A one-dimensional cluster A₂B with contact forces

The real line holds two bosons A of mass 9 and one particle B of mass 4. H = Σpᵢ²/2mᵢ + Σgᵢⱼδ(xᵢ − xⱼ) over three pairs (ħ = 1), where g(AA) = −4 and g(AB) = −3. Is A₂B stable, and where is the bottom E of its spectrum?

Decimal bounds, including those on the margin of stability, are rounded outwards (lower ones down, upper ones up). Percentages come from the printed bounds.

A pair of reduced mass μ has the cusp exp(−κ|x|), with κ = −μg: κ(AA) = 4 × 9/2 = 18 and κ(AB) = 3 × 36/13 = 108/13. So A₂ is bound at −½ × 18 × 4 = −36 and AB is bound at −½ × 108/13 × 3 = −162/13.

Hall–Post: the internal kinetic energy is the sum of the pairs' relative ones with weights (mᵢ + mⱼ)/22, and each weight divides that pair's energy. That gives E ≥ −36/(9/11) − 2 × (162/13)/(13/22) = −14564/169 ≥ −86.17752.

Barta: E is at least the least Hψ/ψ of any positive ψ. The product ψ of the three cusps cancels every δ, and decays in each gap at the rate a = Σκ of the pairs spanning it. With vᵢ = −∂ᵢ ln ψ/mᵢ, the two orderings up to reflection have
ordering | a | v | Hψ/ψ = −Σ½mv² | probability
AAB | 342/13, 216/13 | −38/13, 14/13, 54/13 | −6498/169 − 882/169 − 5832/169 = −13212/169 | 19/25
ABA | 342/13, 342/13 | −38/13, 0, 38/13 | −6498/169 − 6498/169 = −12996/169 | 6/25
The least value, in AAB, proves E ≥ −13212/169 ≥ −78.17752. The probabilities go as 1/Πa, halved for ABA with no separate mirror image, and averaging gives E ≤ −25308/325 ≤ −77.87076.

The v need not be a gradient. Squaring ∂ᵢ + mᵢvᵢ proves E ≥ −max Σ½mv² whenever the separation speeds of two neighbours, before and after their exchange, add up to at least −2g: 8 for AA and 6 for AB. The optimum rounds to this, with v reversed and negated in mirror images.
ordering | v | Σ½mv²
AAB | −2.92, 1.08, 4.14 | 77.8968
ABA | −2.94, 0, 2.94 | 77.7924
In AAB, for instance, AA has 2 × 4 = 8 and AB has 3.06 + 2.94 = 6 with ABA. Hence E ≥ −77.8968.

For an upper bound, let the rate in a gap depend freely on the two groups that it separates: a = 26.3 for A–AB and 16.6 for B–A₂.
ordering | probability | v | Σ½mv² | contacts Σga
AAB | 0.7601 | −263/90, 97/90, 4.15 | 78.10 | −105.2 − 49.8 = −155
ABA | 0.2399 | −263/90, 0, 263/90 | 76.85 | −78.9 − 78.9 = −157.8
The unrounded entries give E ≤ −77.87088, and sums of 3, 8 and 24 such functions, with identical particles told apart and then symmetrized, give −77.87128, −77.87141 and −77.87143 (0.35 s).

Against E ≤ −77.87143, relative gaps are 11% for Hall–Post, 0.39% for Barta and 0.00064% for the unrounded v, whose bound is −77.87193 (6 ms). Uncertified, the optimum's multipliers (and the trial state) give probability 0.762 (0.761) to AAB and 0.238 (0.239) to ABA, while ⟨δ⟩ is 20.02 (20.02) for AA and 12.61 (12.61) for AB.

Thresholds are −36 for B + A₂ and −162/13 for A + AB. So A₂B is stable, by at least 41.87143 and at most 41.87193, against B + A₂.